The transverse-field Ising model on a 9-site fragment of the triangular lattice, at Γ = 1

With Pauli matrices on 9 sites, H = C − Γ Σ Xᵢ and C = Σ J ZᵢZⱼ over 14 bonds:
J = 1 on 1–3, 2–3, 2–4, 2–5, 3–5, 3–6, 4–5, 4–7, 5–6, 5–7, 5–8, 6–8, 7–8, 7–9
Bound the lowest energy E₀.

Bounds are rounded outwards (lower ones down, upper ones up), and the values g(b) are rounded down before they are summed. Errors come from the printed bounds.

C is least, −8, in 4 configurations, such as {1,2,6,7} down, which frustrates 3–5, 4–5, 5–8. So −8 − 9×1 = −17 ≤ E₀ ≤ −9, the energy with every X = 1. Give each site half of its bonds' energy, of size at most ½Σ|J|. Xᵢ anticommutes with that, so E₀ ≥ −2×√(1² + 0.5²) − 4×√(1² + 1.5²) − 2×√(1² + 2²) − √(1² + 3²) ≥ −17.082. That ignores frustration. Sharing out only 0.4C, and bounding the rest by C's minimum, E₀ ≥ −0.6×8 − 2×√(1² + 0.2²) − 4×√(1² + 0.6²) − 2×√(1² + 0.8²) − √(1² + 1.2²) ≥ −15.628.

No off-diagonal element is positive, so E₀ ≥ min Hψ/ψ over configurations, for any ψ > 0 (Barta). Take ψ = r^(C/2) with r = 0.725. If flipping site i raises C by 2bᵢ, then Hψ/ψ = Σ g(bᵢ) with g(b) = −b/2 − 0.725ᵇ, which is at least −3.146 at b = 6, −2.277 at 4, −1.882 at 3, −1.526 at 2, −1.225 at 1, −1 at 0, −0.88 at −1, −0.903 at −2, −1.125 at −3, −1.62 at −4, −3.887 at −6. The worst configuration at each value of C:
C | configurations | down spins of the worst | Hψ/ψ
−8 | 4 | {1,2,6,7} | g(4) + 2g(3) + g(2) + 4g(1) + g(0) ≥ −13.467
−6 | 26 | {2,6,7} | g(4) + 2g(3) + 3g(1) + 2g(0) + g(−1) ≥ −12.596
−4 | 76 | {1,2,5,6} | g(4) + g(2) + 5g(1) + g(−1) + g(−2) ≥ −11.711
−2 | 122 | {1,2,7} | g(4) + g(3) + 3g(1) + g(0) + g(−1) + g(−2) + g(−3) ≥ −11.742
0 | 112 | {1,2,6} | 2g(3) + g(2) + g(1) + 3g(−1) + g(−2) + g(−4) ≥ −11.678
2 | 68 | {2,6} | 2g(3) + g(0) + 4g(−1) + g(−2) + g(−4) ≥ −10.807
4 | 48 | {1,7} | g(4) + 2g(1) + 2g(−1) + g(−2) + 2g(−3) + g(−4) ≥ −11.26
6 | 36 | {3} | g(4) + g(1) + 3g(−1) + 2g(−3) + 2g(−4) ≥ −11.632
8 | 12 | {2} | g(3) + 3g(−1) + g(−2) + 2g(−3) + 2g(−4) ≥ −10.915
10 | 2 | {2…8} | 2g(1) + 2g(−2) + 4g(−3) + g(−6) ≥ −12.643
12 | 4 | {1} | g(1) + g(−1) + g(−2) + 4g(−3) + g(−4) + g(−6) ≥ −13.015
14 | 2 | {} | 2g(−1) + 4g(−3) + 2g(−4) + g(−6) ≥ −13.387
So Barta's bound is E₀ ≥ −13.467.

The eigenvector certifies −11.65342 ≤ E₀ ≤ −11.65341. It has mean X ≈ 0.72, and weight ≈ 0.31 on the 4 minima of C. Optimized Barta and Rayleigh bounds, with sizes counted after symmetry, and errors from that upper end relative to the 2.65341 that it gains below −9:
  log ψ ∝ C (1 parameter): −13.459 (68%) and −11.406 (9.3%)
  a weight per bond (5 parameters): −12.783 (43%) and −11.460 (7.3%)
  + ZᵢZⱼ at distance 2 (11 parameters): −11.965 (12%) and −11.627 (1.0%)
  + all ZᵢZⱼ (14 parameters): −11.898 (9.2%) and −11.640 (0.51%)
  + any function of each bᵢ (21 parameters): −11.773 (4.5%) and −11.6468 (0.25%)
Minimizing ⟨H⟩ subject only to ⟨O†O⟩ ≥ 0 needs no enumeration. It gives −12.064 (15%; 46 moments) with O spanned by 1 and single Paulis, −12.064 (15%; 89 moments) with bond ZZ too and −11.685 (1.2%; 465 moments, 0.3 s) with all bond strings.

The two simple lower bounds at other fields, each retuned, with wC shared out among the sites and the rest bounded by C's minimum:
Γ | w | anticommutation ≥ | r | Barta ≥ | E₀ ≤
0.25 | 0.1 | −9.91 | 0.542 | −8.97 | −8.41
3 | 1 | −30.96 | 0.866 | −29.23 | −27.99
10 | 1 | −91.31 | 0.9531 | −90.78 | −90.33